An off-centre donor in a flat parabolic wire

The confinement has ω_x = 0.25. In effective atomic units and without spin, H = ½p² + 0.03125(x − 2)² − 1/r. Enclose E, the lowest level with odd parity under y → −y, in the 2D continuum.

Bounds, including intermediate ones, are rounded outwards (lower ones down, upper ones up), and each ε up to which W ≥ 0 is proved is rounded down. Gaps and percentages come from the printed numbers.

Expanded, H = H₀ − 1/r with H₀ = ½p² + 0.03125x² − 0.125x + 0.125. Its normal modes have Ω = 0.25 along x, and motion along y is free. So its spectrum in the sector starts at E₀ = 0.125.

Dropping the harmonic terms leaves the Coulomb level n = 3/2, so E ≥ −2/9. Giving 0.465p² to the attraction puts its level n = 3/2 at −(2/9)/0.93. Then H₀ − 0.465p² starts at 0.125·√0.07 ≥ 0.0330. Together, E ≥ −0.2060. From above, the trial function r e^(−λr) with n, abs(m) = 3/2, 1 has ⟨H⟩ = 0.5λ² − (2/3)λ + 0.125 + (5/128)/λ², and λ = 0.81 gives E ≤ −0.0274.

To prove E ≥ ε, show that H − ε has no negative eigenvalue. For a share t of the kinetic energy, write H − ε = [t(p² + λ²)/2 − 1/r] + W. The bracket is diagonal in the Sturmians, which are Coulomb functions with the common exponent λ and ⟨1/r⟩ = 1. Its entries are tλn − 1, with n = radial nodes + |m| + ½, so only the first few are negative. If W ≥ 0, then W ≥ WP(PWP)⁻¹PW for any projector P (Aronszajn), and with P on a few Sturmians that leaves a finite matrix. For one function φ, with w = ⟨s, Wφ⟩ on each Sturmian s, the determinant changes sign, so that one negative eigenvalue is lifted, if ⟨φ, Wφ⟩ + Σw²/(tλn − 1) < 0. Sturmians left out of a table have w = 0.

Take t = 0.58, λ = 0.9 and ε = −0.156. Then H₀ − 0.29p² starts at 0.125·√0.42 ≥ 0.081009. That is at least ε + tλ²/2 = 0.0789, so W ≥ 0. For the single Sturmian φ with n, abs(m) = 3/2, 1,
  Wφ = [0.567/r − 0.124 + 0.03125x² − 0.125x]φ.
The table has each operator's element between s and φ at λ = 1. By scaling, w is their sum with the weights −0.124/0.9 ≈ −0.13778, 0.03125/0.9³ ≈ 0.042867 and −0.125/0.9² ≈ −0.15432, plus 0.567 for s = φ.
s (n, abs(m)) | overlap | x² | x | w | tλn − 1 | w²/(tλn − 1)
3/2, 1 | 3/2 | 15/8 | 0 | 0.4407 | −0.217 | −0.8950
5/2, 1 | −√3/2 | −15√3/8 | 0 | −0.01989 | 0.305 | 0.0013
5/2, 2 | 0 | 0 | 5√3/4 | −0.3341 | 0.305 | 0.3660
7/2, 1 | 0 | 15√6/16 | 0 | 0.09844 | 0.827 | 0.01172
7/2, 2 | 0 | 0 | −√15/4 | 0.1494 | 0.827 | 0.02699
7/2, 3 | 0 | 21√10/16 | 0 | 0.1779 | 0.827 | 0.03827
9/2, 1 | 0 | −3√10/16 | 0 | −0.02542 | 1.349 | 4.8e-4
9/2, 3 | 0 | −3√70/16 | 0 | −0.06725 | 1.349 | 0.0034
The last column and ⟨φ, Wφ⟩ = 0.4407 add up to −0.0061 < 0. That lifts the bracket's only negative entry, so E ≥ −0.156.

A mixture φ = Σ c·s does better, at t = 0.59, λ = 0.8 and ε = −0.114. Then H₀ − 0.295p² starts at 0.125·√0.41 ≥ 0.080039. That covers ε + tλ²/2 = 0.0748. With ⟨X⟩ for ⟨s, Xφ⟩ at λ = 0.8,
  w = ⟨s, Wφ⟩ = 0.328·n·c − 0.081⟨1⟩ + 0.03125⟨x²⟩ − 0.125⟨x⟩.
s (n, abs(m)) | c | ⟨1⟩ | ⟨x²⟩ | ⟨x⟩ | w | tλn − 1 | w²/(tλn − 1)
3/2, 1 | 20 | 38.5825 | 75.1000 | 18.7846 | 6.7136 | −0.292 | −154.36
5/2, 1 | −1 | −23.00787 | −121.8642 | −27.29507 | 0.64726 | 0.18 | 2.3275
5/2, 2 | 6 | 17.3525 | 119.416 | 69.3744 | −1.4256 | 0.18 | 11.291
7/2, 1 | −1 | −2.60723 | 61.7390 | 11.8889 | −0.49358 | 0.652 | 0.374
7/2, 2 | 1 | −4.01025 | −119.198 | −25.1486 | 0.89147 | 0.652 | 1.22
7/2, 3 | 0 | 0 | 152.4354 | 34.88363 | 0.40315 | 0.652 | 0.249
9/2, 1 | 0 | 2.42061 | 19.5312 | 2.67128 | 0.080371 | 1.124 | 0.00575
9/2, 2 | 0 | −2.1651 | 21.458 | −10.881 | 2.2061 | 1.124 | 4.3300
9/2, 3 | 0 | 0 | −21.733 | −3.0586 | −0.29683 | 1.124 | 0.0784
9/2, 4 | 0 | 0 | 84.746 | 0 | 2.6483 | 1.124 | 6.2398
11/2, 1 | 0 | 0 | −27.992 | −2.3438 | −0.58178 | 1.596 | 0.212
11/2, 2 | 0 | 0 | 26.322 | 4.9023 | 0.20978 | 1.596 | 0.0276
11/2, 3 | 0 | 0 | −40.4564 | −5.06308 | −0.63138 | 1.596 | 0.250
11/2, 4 | 0 | 0 | 5.3151 | 0 | 0.16610 | 1.596 | 0.0173
13/2, 1 | 0 | 0 | 6.8512 | 0 | 0.21410 | 2.068 | 0.0222
13/2, 2 | 0 | 0 | −10.962 | 0 | −0.34256 | 2.068 | 0.0567
13/2, 3 | 0 | 0 | 12.999 | 0 | 0.40622 | 2.068 | 0.0798
13/2, 4 | 0 | 0 | −15.010 | 0 | −0.46906 | 2.068 | 0.106
Here Σ cw = 126.5 and the last column sums to −127.5. Their total is negative, so E ≥ −0.114.

Now P takes all Sturmians with n ≤ N. The upper bound is Rayleigh–Ritz's in the same shells, with its own λ, and both are checked in interval arithmetic.
N | functions | λ | t | lower | upper | gap/binding | seconds, given λ
3/2 | 1 | 0.95 | 0.53 | −0.154 | −0.027 | 0.55 | 0.01
5/2 | 3 | 0.85 | 0.55 | −0.1158 | −0.0983 | 0.075 | 0.02
7/2 | 6 | 0.7 | 0.72 | −0.1110 | −0.1007 | 0.044 | 0.02
11/2 | 15 | 1.2 | 0.29 | −0.1085 | −0.10650 | 0.0086 | 0.02
15/2 | 28 | 1.2 | 0.29 | −0.10747 | −0.107212 | 0.0011 | 0.02
21/2 | 55 | 1.2 | 0.29 | −0.107317 | −0.1072926 | 1.1e-4 | 0.02
29/2 | 105 | 1.2 | 0.29 | −0.10730045 | −0.10729968 | 3.3e-6 | 0.03
41/2 | 210 | 1.5 | 0.19 | −0.1072998831 | −0.1072998736 | 4.1e-8 | 0.1
The binding energy obeys 0.2322998736 ≤ E₀ − E ≤ 0.2322998831, and relative gaps use its lower end. The earlier lower bounds fall short of the best upper one by 49% (free atom), 42% (shared kinetic energy), 21% (one-function projection) and 2.9% (mixture).

Perturbation theory from −2/9 adds 109/512 at first order, and −0.05518 (|m| = 1), −0.2719 (|m| = 2) and −0.06996 (|m| = 3) at second order. Its total, −0.406, is below the best lower bound by 129% of the binding energy.

Keeping only the lowest angular momenta, at N = 21/2 and the same λ, with t searched afresh:
max abs(m) | its weight in ψ at N = 41/2 (uncertified) | lower | upper
1 | 0.8259 | −0.176 | −0.031
2 | 0.1602 | −0.1138 | −0.1013
3 | 0.0030 | −0.1132 | −0.1016
4 | 0.0098 | −0.1086 | −0.10643
5 | 2.2e-4 | −0.10787 | −0.10670

At N = 21/2 and λ = 1.2, a small t leaves more Sturmians with tλn < 1, and a large t makes W ≥ 0 fail sooner:
t | 1/(tλ) | W ≥ 0 is proved up to ε = | lower
0.03 | 27.8 | 0.1015 | none found
0.07 | 11.9 | 0.0701 | none found
0.2 | 4.17 | −0.0322 | −0.107343
0.29 | 2.87 | −0.1035 | −0.107317
0.57 | 1.46 | −0.3285 | −0.329

The best Ritz function's moments (uncertified), with the first trial's in brackets, are ⟨1/r⟩ ≈ 0.416 (0.540), ⟨x²⟩ ≈ 3.09 (1.91), ⟨y²⟩ ≈ 9.22 (5.72) and ⟨x⟩ ≈ 1.16 (0).

Other levels, bounded the same way:
sector | level | lower | upper | level − E ≥ | ≤
even in y | 1 | −1.87043 | −1.87042 | −1.76314 | −1.76312

The sector's lowest level of H + gx is concave in g, and its slope is the mean ⟨x⟩. So the chords between lower bounds at ±g and E ≤ −0.1072998736 enclose that mean.
g | lower at g | lower at −g | mean ≥ | ≤
0.04 | −0.0704350407 | −0.1653700509 | 0.92 | 1.46
0.004 | −0.1027645410 | −0.1120453914 | 1.133 | 1.187
0.0004 | −0.1068369990 | −0.1077648686 | 1.1571 | 1.1625